One electron on the bare nuclei of disilane

The 8 nuclei of H₆Si₂ are fixed by this idealized Z-matrix, in bohr and degrees:
Si1
Si2 Si1 4.35
H3 Si1 2.8 Si2 111
H4 Si1 2.8 Si2 111 H3 −120
H5 Si1 2.8 Si2 111 H3 120
H6 Si2 2.8 Si1 111 H3 −60
H7 Si2 2.8 Si1 111 H3 60
H8 Si2 2.8 Si1 111 H3 180
One nonrelativistic electron in ℝ³ has H = −½Δ − Σ Zᵢ/rᵢ in atomic units. We enclose the deepest levels of this ion, H₆Si₂³³⁺.

Bounds are rounded outwards (lower ones down, upper ones up). Percentages come from the printed numbers.

Near a nucleus Z, the other 7 attract by Φ + U₁ + U₂ + …, where the multipole Uₗ has the angular mean square (Mₗrˡ)²/(2l+1), so M₁ is the field. Its 1s level should be near e = −Z²/2 − Φ. Distances are shown rounded, but all sums use them unrounded.
Si1 and Si2: Φ = 14/4.35 + 3×1/2.8 + 3×1/5.96 ≈ 4.793, so e ≈ −102.793. The fields at Si1, 0.74 from Si2, 0.13 from H3, 0.13 from H4, 0.13 from H5 and 3 more, combine to M₁ = 0.679; M₂ = 0.138 and M₃ = 0.068.

Cutting space into disjoint balls and their exterior, with Neumann conditions, lowers every level. For a nucleus alone in a ball of radius d, the slopes of hydrogen's regular s and p solutions at Zd give floors, in units of Z²: Si (d = 1) has its first two levels above −0.501×196 and −0.127×196; H (d = 0.6) has no level under −2.557. In Si1's ball the others attract by at most Σ Z/(distance − 1) ≈ 14/3.35 + 3×1/1.8 + 3×1/4.96, which rounds up to 6.5. The exterior's potential is harmonic, so it is lowest on some ball's surface. For each ball, here are that attraction, the floors under its first two levels, and the floor under the potential on its surface.
ball | others | first | second | surface
Si1, Si2 | 6.5 | −104.7 | −31.4 | −20.5
H3 (the worst H) | 10.0 | −12.6 | – | −11.7
So at most 2 levels lie under ρ = −31.4, set by Si1's second level, and the ground energy is at least −104.7, against −578 for the united atom.

With that count, Temple's lower bound lies about σ²/(−31.4 − e) under the energy of a trial function with variance σ². A plain 1s has σ² ≈ M₁²/Z² + 9M₂²/2Z⁴ + 45M₃²/Z⁶. The factor 1 + Σ Uₗ(1/(lZ²) + r/((l+1)Z)), over l ≤ L, cancels those multipoles and gains about 9M₁²/4Z⁴ + 15M₂²/2Z⁶ + 525M₃²/8Z⁸.
Si1 and Si2: σ² ≈ 0.679²/196 + 0.138²/8537 + 0.068²/167323 ≈ 0.0024, and with every remainder bounded it is at most 0.0024, costing 0.0024/71.4 = 3.4×10⁻⁵. Polarizing gains 2.7×10⁻⁵ + 1.9×10⁻⁸ + 2.1×10⁻¹⁰, and leaves σ² ≤ 2.5×10⁻⁶, 3.5×10⁻⁸, 5.4×10⁻⁹ for L = 1, 2, 3.

Lehmann's method treats the 2 functions together: if (H−λ)(H−ρ) is negative on the span of m of them, m levels lie between λ and ρ. Terms between sites are bounded by Cauchy–Schwarz. This and Ritz's upper bounds take 0.2 s of interval arithmetic. The table has each level's enclosure without polarization, its widths before rounding as L grows, and the best enclosure.
level | near | L=0 | widths at L=1, 2, 3 | best | width/Φ
1 | Si1/Si2 | [−102.793416, −102.793382] | 3×10⁻⁸, 5×10⁻¹⁰, 8×10⁻¹¹ | [−102.793409499, −102.793409498] | 2×10⁻⁸%
2 | Si1/Si2 | [−102.793416, −102.793382] | 3×10⁻⁸, 5×10⁻¹⁰, 8×10⁻¹¹ | [−102.793409499, −102.793409498] | 2×10⁻⁸%

Si1 and Si2, 4.35 apart, have an element of H − e of at most 2×10⁻¹⁴ between their functions. Levels 1 and 2 aren't resolved, and differ by at most 1.0×10⁻⁹. The balls' −104.7 was 1.9% too low.